Lehmann's bounds on two ¹A₁ levels of HeH₄⁴⁺ (trigonal bipyramid, R = 2 bohr)

Two electrons move in the continuum around fixed nuclei: H(1) and H(2) are the poles of a trigonal bipyramid with every edge R, and He, H(3) and H(4) go round its equator, where R = 2. In atomic units Ĥ = h₁ + h₂ + 1/r₁₂, with h = −∇²/2 − 1/r_H(1) − 1/r_H(2) − 2/r_He − 1/r_H(3) − 1/r_H(4). Energies omit the nuclear repulsion, 5·1/2 + 4·2/2 + 1/3.266 ≈ 6.806. The point group is C2v, with H(1) at (0, 1.63, −0.19), He at (0, 0, 0.96) and H(3) at (1.00, 0, −0.77) and the others placed by symmetry. In the sector ¹A₁ (totally symmetric), the levels are E₀ ≤ E₁ ≤ …, with each multiplet counted once. Enclose the lowest few together.

Energy bounds are rounded outwards (lower ones and ρ down, upper ones up), and certified gaps are rounded up. The height above E₀ and its percentage come from the printed bounds.

The states of h below −0.81 are counted by the eigenvalues above 1 of its Birman–Schwinger kernel. Expanding that in 1925 Sturmians, with a bound on the rest, shows that eigenvalue number 30 is at most 0.974, so there are only 29: 12×a₁ + 7×b₂ + 7×b₁ + 3×a₂. Gaussian orbitals |i⟩ approximate those, and 2×b₂ + 4×a₁ + b₁ + a₂ more allow for correlation. Bounds on their residuals prove h ≥ Σ eᵢ|i⟩⟨i| − 0.81(1 − P), where P projects on all 37. These are the main ones used below, with their radius about the centre of charge, their mean inverse distance from each kind of centre (which shows where they sit) and their e:

orbital | √⟨r²⟩ | ⟨1/r_H(1)⟩ | ⟨1/r_He⟩ | ⟨1/r_H(3)⟩ | e
1a₁ | 1.17 | 0.54 | 1.83 | 0.57 | −4.087
2a₁ | 1.48 | 0.58 | 0.88 | 0.82 | −3.056
3a₁ | 2.1 | 0.76 | 0.52 | 0.56 | −2.151
4a₁ | 2.4 | 0.42 | 0.59 | 0.48 | −1.852
5a₁ | 2.3 | 0.44 | 0.54 | 0.53 | −1.731
6a₁ | 3.0 | 0.36 | 0.49 | 0.41 | −1.492

Without repulsion a configuration has its bare energy, the sum of its e. A state with an electron outside P is only known to lie above −4.087 − 0.81 = −4.897, a ceiling on every bound from these orbitals. Bazley's projection restores part of the repulsion: by Cauchy–Schwarz, 1/r₁₂ is at least the operator that is (Q r₁₂ Q)⁻¹ on a set Q of configurations and 0 elsewhere, so that replacement lowers every level.

Alone in Q, a configuration is lifted by 1/⟨r₁₂⟩, which is less than its true ⟨1/r₁₂⟩, while the others stay at their bare energies. The lowest few are:

sector | configuration | bare | ⟨r₁₂⟩ | bare + 1/⟨r₁₂⟩ | ⟨1/r₁₂⟩
¹A₁ | (1a₁)² | −4.087 − 4.087 = −8.174 | 1.200 | −7.34 | 1.14
¹A₁ | 1a₁ 2a₁ | −4.087 − 3.056 = −7.143 | 1.677 | −6.55 | 0.851
¹A₁ | 1a₁ 3a₁ | −4.087 − 2.151 = −6.238 | 2.255 | −5.79 | 0.545
¹A₁ | (2a₁)² | −3.056 − 3.056 = −6.112 | 1.880 | −5.58 | 0.700
¹A₁ | 1a₁ 4a₁ | −4.087 − 1.852 = −5.939 | 2.296 | −5.50 | 0.611
¹A₁ | 1a₁ 5a₁ | −4.087 − 1.731 = −5.818 | 2.538 | −5.42 | 0.522
¹A₁ | 1a₁ 6a₁ | −4.087 − 1.492 = −5.579 | 2.889 | −5.23 | 0.460

That projection supplies a ρ ≤ Eₙ. Take the lowest n Ritz functions ψ of K correlated Gaussians, with upper bounds λ and residuals r = (Ĥ − λ)ψ. If their matrix of (Ĥ − x)(Ĥ − ρ) has k negative eigenvalues, then at least k levels lie between x and ρ, so Eₙ₋ₖ > x. That is Lehmann's bound. Even with half its kinetic energy, h is certified to stay above −6.8. So with T the electrons' kinetic energy and any s > 0, Ĥ + c ≥ (T + s)/2 for c = 13.6 + s/2. Dividing the product by Ĥ + c gives a weighted bound, in which (ρ + c)μ takes the place of ‖r‖² when x is near λ, for a certified μ ≥ 2⟨r|(T + s)⁻¹|r⟩. For comparison, "one by one" estimates the gap from applying that to single functions from the top down, each taking as its ρ the better of the result for the level above and Bazley's bound on it.

¹A₁ has 16·17/2 (a₁⊗a₁) + 9·10/2 (b₂⊗b₂) + 8·9/2 (b₁⊗b₁) + 4·5/2 (a₂⊗a₂) = 227 configurations. With Q made from the lowest orbitals:

orbitals | size of Q | E₀ ≥ | E₁ ≥ | E₂ ≥
1 | 1 | −7.341 | −7.143 | −6.238
2 | 3 | −7.322 | −6.472 | −6.238
3 | 4 | −7.318 | −6.470 | −6.238
4 | 5 | −7.315 | −6.467 | −6.238
6 | 12 | −7.299 | −6.458 | −5.818
9 | 21 | −7.293 | −6.440 | −5.782
13 | 34 | −7.287 | −6.428 | −5.781
29 | 140 | −7.278 | −6.416 | −5.770
33 | 190 | −7.266 | −6.398 | −5.760
37 | 227 | −7.246 | −6.377 | −5.757

Take n = 2, ρ = −5.757, s = 2 and c = 14.6. In brackets is each Ritz value's gap to its weighted lower bound, with both rounded outwards:

K | λ₀ | λ₁ | seconds
4 | −7.088 (2.343) | −6.176 (2.041) | 0.5
8 | −7.160 (0.476) | −6.268 (1.338) | 0.9
16 | −7.186 (0.158) | −6.301 (0.466) | 2.4
32 | −7.195 (0.038) | −6.313 (0.115) | 6.0
64 | −7.1980 (0.0056) | −6.316 (0.024) | 18
128 | −7.1982 (0.0012) | −6.3165 (0.0041) | 60

At K = 128, the certified gaps compare with the estimates from the matrix's diagonal alone:

level | ‖r‖²/(ρ − λ) | unweighted gap | μ(ρ + c)/(ρ − λ) | weighted gap | one by one
E₀ | 0.308/1.4412 ≈ 0.21 | 0.22 | 0.000177·8.843/1.4412 ≈ 0.0011 | 0.0012 | 0.0017
E₁ | 0.335/0.5595 ≈ 0.60 | 0.60 | 0.000255·8.843/0.5595 ≈ 0.0040 | 0.0041 | 0.0040

level | leading configurations (uncertified) | best enclosure | height above E₀
E₀ | (1a₁)² 88%, 1a₁ 2a₁ 8% | [−7.1994, −7.1982] | —
E₁ | 1a₁ 2a₁ 85%, (1a₁)² 7% | [−6.3206, −6.3165] | [0.8776, 0.8829] (±0.30%)